An electron and a repulsive charge in a disc with a magnetic field and a flux line: Temple and Lehmann bounds

In effective atomic units, H = ½(−i∇ + A)² + 1/r acts in the 2D continuum region r < 3, with ψ = 0 at r = 3. The vector potential A_φ = 0.125r + 0.25/r describes a uniform field B = 0.25 and a line of 0.25 flux quanta at the centre. States go as e^(imφ). The wave function is regular at r = 0. Enclose E, the second level with m = 0. Levels are counted within that sector.

Bounds, including intermediate ones, are rounded outwards (lower ones down, upper ones up). Gaps and percentages come from the printed numbers.

If E < ρ ≤ E₃, the third level, then (H − E)(H − ρ) ≥ 0. That gives Temple's E ≥ ⟨H⟩ − variance/(ρ − ⟨H⟩) whenever ⟨H⟩ < ρ. Here ½(m/r + A_φ)² = 0.03125/r² + 0.03125 + 0.0078125r², so the kinetic energy has angular momentum 1/4. Since 1/r + 0.03125 + 0.0078125r² ≥ 167/384, and the third level without it is at least 4.542, E₃ ≥ 4.976. Rounding down, take ρ = 4.9.

Put r = 3x and write the radial function as r^(1/4) f(x). On 0 < x < 1,
  Hf = [−64x f″ − 96f′ + (384 + 36x + 81x³)f]/(1152x).
The measure is x^(3/2) dx, and f needs f(1) = 0. The first four basis functions are
  f₁ = 1 − x,  Hf₁ = (5/12)/x − 29/96 − (1/32)x + (9/128)x² − (9/128)x³
  f₂ = x − x²,  Hf₂ = −(1/12)/x + 11/18 − (29/96)x − (1/32)x² + (9/128)x³ − (9/128)x⁴
  f₃ = x² − x³,  Hf₃ = −5/18 + (11/12)x − (29/96)x² − (1/32)x³ + (9/128)x⁴ − (9/128)x⁵
  f₄ = x³ − x⁴,  Hf₄ = −(7/12)x + (4/3)x² − (29/96)x³ − (1/32)x⁴ + (9/128)x⁵ − (9/128)x⁶
i, j | ⟨fᵢ, fⱼ⟩ | ⟨fᵢ, Hfⱼ⟩ | ⟨Hfᵢ, Hfⱼ⟩
1, 1 | 16/315 | 27199/360360 | 14316175/67212288
1, 2 | 16/693 | 29947/1081080 | ≈0.0164978580
2, 2 | 16/1287 | 14027/848232 | 14662303/525837312
1, 3 | 16/1287 | 6463/471240 | ≈0.0120899509
2, 3 | 16/2145 | 849467/80582040 | ≈0.0198712410
3, 3 | 16/3315 | 636337/80582040 | ≈0.0203607828
1, 4 | 16/2145 | 30607/3837240 | ≈0.00877719105
2, 4 | 16/3315 | 2516287/349188840 | ≈0.0166029272
3, 4 | 16/4845 | ≈0.00603044112 | ≈0.0199238477
4, 4 | 16/6783 | 6069913/1216870200 | ≈0.0214648408

The 2×2 secular equation ε² − 5.07236ε + 4.88570 ≈ 0 has roots 1.2926 and 3.7798 (rounded up), so E ≤ 3.7798. Lehmann's vector, which maximizes the Temple bound, is near
  f = f₁ + 3f₂ = 1 + 2x − 3x²,
  Hf = (1/6)/x + 49/32 − (15/16)x − (3/128)x² + (9/64)x³ − (27/128)x⁴,
with ⟨H⟩ = 149521/115328 ≈ 1.29648 and variance 0.1881. Subtracting 0.1881/3.604 ≈ 0.05219 gives E ≥ 1.2442.
The 3×3 secular equation ε³ − 12.34478ε² + 39.67805ε − 32.66635 ≈ 0 has roots 1.2806, 3.2751 and 7.7893 (rounded up), so E ≤ 3.2751. Lehmann's vector is near
  f = f₁ + 4f₂ − 8f₃ = 1 + 3x − 12x² + 8x³,
  Hf = (1/12)/x + 419/96 − (823/96)x + (907/384)x² + (59/128)x³ − (27/32)x⁴ + (9/16)x⁵,
with ⟨H⟩ ≈ 2.581 and variance 2.724. Subtracting 2.724/2.319 ≈ 1.175 gives E ≥ 1.40.
The 4×4 secular equation ε⁴ − 25.380060ε³ + 192.18283ε² − 504.93047ε + 381.53868 ≈ 0 has roots 1.2766, 3.1083, 6.7499 and 14.246 (rounded up), so E ≤ 3.1083. Lehmann's vector is near
  f = f₁ + 6f₂ − 22f₃ + 13f₄ = 1 + 5x − 28x² + 35x³ − 13x⁴,
  Hf = −(1/12)/x + 2729/288 − (947/32)x + (9163/384)x² − (1109/384)x³ − (19/8)x⁴ + (315/128)x⁵ − (117/128)x⁶,
with ⟨H⟩ ≈ 3.1657 and variance 0.4234. Subtracting 0.4234/1.734 ≈ 0.2442 gives E ≥ 2.921.

More polynomials close the gap, which is given relative to Δ = E₃ − E ≈ 2.78:
functions | Ritz upper | Temple with Ritz's vector | Lehmann lower | gap/Δ | seconds
2 | 3.8 | −11.9 | 1.2 | 0.94 | 0.003
3 | 3.3 | 1.1 | 1.4 | 0.68 | 0.003
4 | 3.11 | 2.14 | 2.92 | 0.068 | 0.004
5 | 3.081 | 2.990 | 3.054 | 0.0097 | 0.005
7 | 3.07779 | 3.07683 | 3.07751 | 1.0e-4 | 0.009
9 | 3.07777445 | 3.07777142 | 3.07777366 | 2.8e-7 | 0.01
12 | 3.077774429657 | 3.077774429252 | 3.077774429587 | 2.5e-11 | 0.02

The lower bound that each floor gives, with four functions (the last is min Hψ/ψ for a polynomial with two nodes):
floor | ρ | Lehmann
potential's minimum | 4.976 | 2.933
local energy | 5.85 | 3.010
At ρ = 4.9, raising the lower bound from 2.92 to 3.077774429587 closes 83% of the 4-function gap.

Local-energy bounds on the same level with ∂ψ/∂r = −σψ at r = 3:
σ | lower | upper
0 | 2.0057 | 2.0058
0.3 | 2.1004 | 2.1005
3 | 2.6346 | 2.6347
∞ (ψ = 0) | 3.0777 | 3.0778